A donor in a parabolic well

The confinement has ω_z = 0.25. In effective atomic units and without spin, H = ½p² + 0.03125z² − 1/r. Enclose E, the lowest level with L_z = m = 2 and even parity under z → −z, in the 3D continuum.

Bounds, including intermediate ones, are rounded outwards (lower ones down, upper ones up), and each ε up to which W ≥ 0 is proved is rounded down. Gaps and percentages come from the printed numbers.

Expanded, H = H₀ − 1/r with H₀ = ½p² + 0.03125z². Its spectrum in the sector starts at E₀ = 0.5·0.25 = 0.125.

Dropping the harmonic terms leaves the Coulomb level n = 3, so E ≥ −1/18. Giving 0.345p² to the attraction puts its level n = 3 at −(1/18)/0.69. Then H₀ − 0.345p² starts at 0.125·√0.31 ≥ 0.06959. Together, E ≥ −0.01093. From above, the trial function r² e^(−λr) with nℓ = 3d has ⟨H⟩ = 0.5λ² − (1/3)λ + 0.0625/λ², and λ = 0.7 gives E ≤ 0.13922.

To prove E ≥ ε, show that H − ε has no negative eigenvalue. For a share t of the kinetic energy, write H − ε = [t(p² + λ²)/2 − 1/r] + W. The bracket is diagonal in the Sturmians, which are Coulomb functions with the common exponent λ and ⟨1/r⟩ = 1. Its entries are tλn − 1, with n = radial nodes + ℓ + 1, so only the first few are negative. If W ≥ 0, then W ≥ WP(PWP)⁻¹PW for any projector P (Aronszajn), and with P on a few Sturmians that leaves a finite matrix. For one function φ, with w = ⟨s, Wφ⟩ on each Sturmian s, the determinant changes sign, so that one negative eigenvalue is lifted, if ⟨φ, Wφ⟩ + Σw²/(tλn − 1) < 0. Sturmians left out of a table have w = 0.

Take t = 0.32, λ = 0.8 and ε = −0.006. Then H₀ − 0.16p² starts at 0.125·√0.68 ≥ 0.10307. That is at least ε + tλ²/2 = 0.0964, so W ≥ 0. For the single Sturmian φ with nℓ = 3d,
  Wφ = [1.632/r − 0.314 + 0.03125z²]φ.
The table has each operator's element between s and φ at λ = 1. By scaling, w is their sum with the weights −0.314/0.8 = −0.3925 and 0.03125/0.8³ ≈ 0.061035, plus 1.632 for s = φ.
s (nℓ) | overlap | z² | w | tλn − 1 | w²/(tλn − 1)
3d | 3 | 6 | 0.8207 | −0.232 | −2.903
4d | −√6/2 | −3√6 | 0.03220 | 0.024 | 0.04320
5d | 0 | 6√21/7 | 0.2397 | 0.28 | 0.2052
5g | 0 | 30√7/7 | 0.6921 | 0.28 | 1.711
6d | 0 | −3√14/14 | −0.04894 | 0.536 | 0.0045
6g | 0 | −3√70/7 | −0.2189 | 0.536 | 0.08940
The last column and ⟨φ, Wφ⟩ = 0.8207 add up to −0.029 < 0. That lifts the bracket's only negative entry, so E ≥ −0.006.

Now P takes all Sturmians with n ≤ N. The upper bound is Rayleigh–Ritz's in the same shells, with its own λ, and both are checked in interval arithmetic.
N | functions | λ | t | lower | upper | gap/binding | seconds, given λ
3 | 1 | 0.8 | 0.32 | −0.005 | 0.140 | 1.9 | 0.02
4 | 2 | 0.6 | 0.45 | 0.010 | 0.131 | 1.6 | 0.02
5 | 4 | 0.85 | 0.25 | 0.017 | 0.079 | 0.83 | 0.03
7 | 9 | 1 | 0.17 | 0.027 | 0.062 | 0.47 | 0.02
9 | 16 | 1 | 0.155 | 0.036 | 0.0551 | 0.26 | 0.02
12 | 30 | 1 | 0.144 | 0.0436 | 0.0522 | 0.11 | 0.03
16 | 56 | 1 | 0.135 | 0.0482 | 0.05052 | 0.031 | 0.05
22 | 110 | 1.2 | 0.095 | 0.04988 | 0.050145 | 0.0035 | 0.06
30 | 210 | 1.2 | 0.095 | 0.050097 | 0.0501119 | 2.0e-4 | 0.1
42 | 420 | 1.5 | 0.063 | 0.05011042 | 0.050110602 | 2.4e-6 | 0.5
53 | 676 | 1.5 | 0.063 | 0.0501105879 | 0.0501105915 | 4.8e-8 | 1
The binding energy obeys 0.0748894085 ≤ E₀ − E ≤ 0.0748894121, and relative gaps use its lower end. The earlier lower bounds fall short of the best upper one by 141% (free atom), 82% (shared kinetic energy) and 75% (one-function projection).

Keeping only the lowest angular momenta, at N = 30 and the same λ, with t searched afresh:
max ℓ | its weight in ψ at N = 53 (uncertified) | lower | upper
2 | 0.7394 | −0.023 | 0.128
4 | 0.1786 | 0.007 | 0.077
6 | 0.0550 | 0.026 | 0.061
8 | 0.0179 | 0.036 | 0.0548
10 | 0.0060 | 0.0420 | 0.0522

At N = 30 and λ = 1.2, a small t leaves more Sturmians with tλn < 1, and a large t makes W ≥ 0 fail sooner:
t | 1/(tλ) | W ≥ 0 is proved up to ε = | lower
0.01 | 83.3 | 0.11717 | none found
0.02 | 41.7 | 0.10934 | none found
0.05 | 16.7 | 0.08583 | 0.050045
0.095 | 8.77 | 0.05051 | 0.050097
0.19 | 4.39 | −0.02430 | −0.0244

The best Ritz function's moments (uncertified), with the first trial's in brackets, are ⟨1/r⟩ ≈ 0.143 (0.233), ⟨x² + y²⟩ ≈ 75.6 (24.5) and ⟨z²⟩ ≈ 1.94 (4.08).

Other levels, bounded the same way:
sector | level | lower | upper | level − E ≥ | ≤
m = 0, even in z | 1 | −0.472891 | −0.472885 | −0.523002 | −0.522995
m = 0, odd in z | 1 | 0.090345 | 0.090362 | 0.040234 | 0.040252
m = 1, even in z | 1 | −0.046036 | −0.046034 | −0.096147 | −0.096144

Varying a factor on the confining frequencies:
factor | E₀ | binding at least | at most
0.3 | 0.0375 | 0.069499 | 0.069500
0.7 | 0.0875 | 0.073522 | 0.073523
1 | 0.125 | 0.074889 | 0.074890
1.4 | 0.175 | 0.075980 | 0.075984